Seven pairs in 14 evenly spaced levels, with a repulsion that is offset near the Fermi level

A grain has 14 twofold levels at ε₁, …, ε₁₄ = 0, 1, …, 13. With b_i† creating a pair in level i and n_i = b_i†b_i = 0 or 1, H = Σ 2ε_i n_i − Σ G_ij b_i†b_j, where G_ij = 0.3 if both i and j lie in 5…10, and −0.3 otherwise. Bound the lowest energy E of 14 electrons that are all paired (3,432 states).

Bounds are rounded outwards (lower ones down, upper ones up). Gaps come from the printed numbers.

The best single filling of seven levels gives E ≤ 42 + 0.3 = 42.3. Second-order perturbation theory lowers that by 0.3²/2 + 0.3²/4 + 0.3²/4 + 0.3²/6 + … (49 terms) ≈ 0.415, to 41.885, which the bounds below show to be over E. ⟨H⟩ is linear in the positive matrix P_ij = ⟨b_i†b_j⟩ of trace 7, and a single pair's energies are ≥ 0.19, 2.20, 4.19, 6.12, …, so E ≥ 7·0.19 = 1.33. Yang's cap of 7·8/14 = 4 on P's eigenvalues gives E ≥ 4·0.19 + 3·2.20 ≥ 7.36.

Projected BCS gives E ≤ 41.8889 and diagonalization gives E ≤ 41.7645, a gain of 0.5355 on the single filling, and gaps are shares of that. Minimizing ⟨H⟩ under more and more conditions that every state obeys (⪰ 0 marks a Gram matrix) gives lower bounds:
(1) P ⪰ 0, ⟨n_i⟩ ≤ 1 and Σ⟨n_i⟩ = 7 (105 moments, 40 ms): E ≥ 34.4525, gap 1365%. This optimum has |P(5,6)| = 1.00, above √((1 − ⟨n₅⟩)(1 − ⟨n₆⟩)) = √((1 − 1.00)(1 − 1.00)), which (2) forbids.
(2) Holes, ⟨b_i b_j†⟩ ⪰ 0 (105 moments, 40 ms): E ≥ 41.7388, gap 4.8%.
(3) Positive density matrices for all 91 sets of two levels (196 moments, 0.3 s): E ≥ 41.7388, no gain to these digits.
(4) ⟨n_i n_j⟩ ⪰ 0 and Σ_j ⟨n_i n_j⟩ = 7⟨n_i⟩ (196 moments, 0.3 s): E ≥ 41.7430, gap 4.0%.
(5) The 28 matrices ⟨m b_i†b_j + (1 − m) b_j b_i†⟩ ⪰ 0, with m = n_k or 1 − n_k and i, j ≠ k (196 moments, 0.4 s): E ≥ 41.7433, gap 4.0%.
(6) Both halves of (5) separately, with Σ_(k≠i,j) ⟨n_k b_i†b_j⟩ = 6 P_ij for i ≠ j (1,288 moments, 2 s): E ≥ 41.7548, gap 1.8%.
At (5), dropping (2) gives 41.7098, (3) gives 41.7388 and (4) gives 41.7406.

Some of the moments at some of these optima (uncertified), beside the trial states':
optimum | (1) | (2) | (4) | (6) | projected BCS | diagonalization
⟨n₁⟩ | 1.00 | 1.00 | 1.00 | 1.00 | 1.00 | 1.00
⟨n₄⟩ | 1.00 | 0.99 | 0.99 | 0.99 | 1.00 | 0.99
⟨n₅⟩ | 1.00 | 0.98 | 0.98 | 0.99 | 0.99 | 0.99
⟨n₆⟩ | 1.00 | 0.97 | 0.97 | 0.97 | 0.97 | 0.97
⟨n₇⟩ | 0.61 | 0.91 | 0.92 | 0.92 | 0.93 | 0.93
⟨n₈⟩ | 0.22 | 0.09 | 0.08 | 0.08 | 0.07 | 0.08
⟨n₉⟩ | 0.11 | 0.03 | 0.03 | 0.03 | 0.03 | 0.03
⟨n₁₀⟩ | 0.07 | 0.02 | 0.02 | 0.02 | 0.01 | 0.01
⟨n₁₁⟩ | 0.00 | 0.01 | 0.01 | 0.005 | 0.002 | 0.005
⟨n₁₄⟩ | 0.00 | 0.002 | 0.002 | 0.002 | 0.0009 | 0.002
P(7,1) | −0.75 | −0.01 | −0.01 | −0.01 | −0.01 | −0.01
P(7,6) | 0.78 | 0.05 | 0.05 | 0.04 | 0.04 | 0.04
P(7,8) | 0.36 | 0.24 | 0.23 | 0.22 | 0.20 | 0.21
P(7,9) | 0.26 | 0.14 | 0.12 | 0.12 | 0.12 | 0.12
P(7,14) | 0.00 | −0.03 | −0.03 | −0.03 | −0.02 | −0.03
P's top eigenvalue | 6.67 | 1.18 | 1.16 | 1.16 | 1.15 | 1.15

In all, E is 41.7548 to 41.7645, with the lower bound from step (6), whose own certificate isn't printed. Other sectors are bounded by separate runs of step (6) and of the trial states. A single electron added to level 8 blocks it and brings ε = 7, for an energy of 48.9751 to 48.9773, while 7 pairs have 41.7548 to 41.7645 and 8 have 55.4819 to 55.4891. The first minus the mean of the other two, an odd–even difference, is 0.3483 to 0.3590, so an unpaired electron in this level costs energy.